Building the Kantorovich potential of three electrons on 6 sites of a simple cubic lattice

A finite lattice model has three electrons, at most one per site. The sites are A (1,0,0), B (0,1,0), C (1,1,0), D (1,1,1), E (2,1,1), F (1,2,1). The Coulomb pair energy 120/r is rounded to w = 120, 85, 69, 54 at squared distances r² = 1, 2, 3, 5. The mean occupations are ρ = A 0.5, B 0.4, C 0.5, D 0.4, E 0.7, F 0.5. A plan is a mixture of configurations (lists of occupied sites) with these means, and V is the least mean repulsion of any plan. No quantum state with these occupations has less.

The pair energies are
   B   C   D   E   F
A 85 120  85  69  54
B    120  85  54  69
C        120  85  85
D            120 120
E                 85

Given any potential u on the sites, call a configuration's repulsion minus its sum of u its net energy. If c is the lowest of the 20 net energies, averaging gives V ≥ c + Σ u_i ρ_i. Start from the Hartree potential Σ_{j≠i} w_ij ρ_j, rounded: u = A 203, B 209, C 258, D 281, E 189, F 205. The lowest is ABD, with c = 255 − 203 − 209 − 281 = −438, so V ≥ −438 + 661.3 = 223.3.

If every lowest configuration has at most k electrons in a set S, but ρ(S) > k, raising u on S by δ gains δ(ρ(S) − k), until a fuller configuration ties. Each step scans many sets for an S with a large gain. It lists the configurations that are lowest, then one that ties with them soonest and its present net energy.
1. S = CE has ρ = 1.2 but gets none from ABD. BCD has 1 there, at 325 − 209 − 258 − 281 = −423, so δ = 15. Now u = (203, 209, 273, 281, 204, 205), c = −438, V ≥ 241.3.
2. S = ABCEF has ρ = 2.6 but gets 2 from ABD, BCD. BCE has 3 there, at 259 − 209 − 273 − 204 = −427, so δ = 11. Now u = (214, 220, 284, 281, 215, 216), c = −460, V ≥ 247.9.
3. S = AE has ρ = 1.2 but gets at most 1 from ABD, BCD, BCE, CEF. ABE has 2 there, at 208 − 214 − 220 − 215 = −441, so δ = 19. Now u = (233, 220, 284, 281, 234, 216), c = −479, V ≥ 251.7.
4. S = ADEF has ρ = 2.1 but gets at most 2 from ABD, ABE, BCE, CEF. AEF has 3 there, at 208 − 233 − 234 − 216 = −475, so δ = 4. Now u = (237, 220, 284, 285, 238, 220), c = −487, V ≥ 252.1.
5. S = DE has ρ = 1.1 but gets 1 from ABD, ABE, AEF, CEF. ADE has 2 there, at 274 − 237 − 285 − 238 = −486, so δ = 1. Now u = (237, 220, 284, 286, 239, 220), c = −488, V ≥ 252.2.

The lowest configurations can now be mixed into ρ, and such a plan attains the bound:
probability | configuration | repulsion | sum of u
0.5 | CEF | 85 + 85 + 85 = 255 | 743
0.3 | ABD | 85 + 85 + 85 = 255 | 743
0.1 | ABE | 85 + 69 + 54 = 208 | 696
0.1 | ADE | 85 + 69 + 120 = 274 | 762
Hence V = 0.5·255 + 0.3·255 + 0.1·208 + 0.1·274 = 252.2, which is 78.32 below the mean field, Σ_{i<j} w_ij ρ_i ρ_j = 330.52. Relative to that 78.32, the gap was 37% initially, 14% after step 1, 0.64% after step 3 and 0.13% after step 4.

An error in the potential leaves the bound valid, at this price:
change | a lowest configuration | change in c | change in Σ u_i ρ_i | loss
u_E + 5 | ABE | −5 | 3.5 | 1.5
u_E − 5 | ABD | 0 | −3.5 | 3.5
u_A + 5 | ABD | −5 | 2.5 | 2.5
u_A − 5 | CEF | 0 | −2.5 | 2.5
u_C + 5 | CEF | −5 | 2.5 | 2.5
u_C − 5 | ABD | 0 | −2.5 | 2.5
u_F + 5 | AEF | −5 | 2.5 | 2.5
u_F − 5 | ABD | 0 | −2.5 | 2.5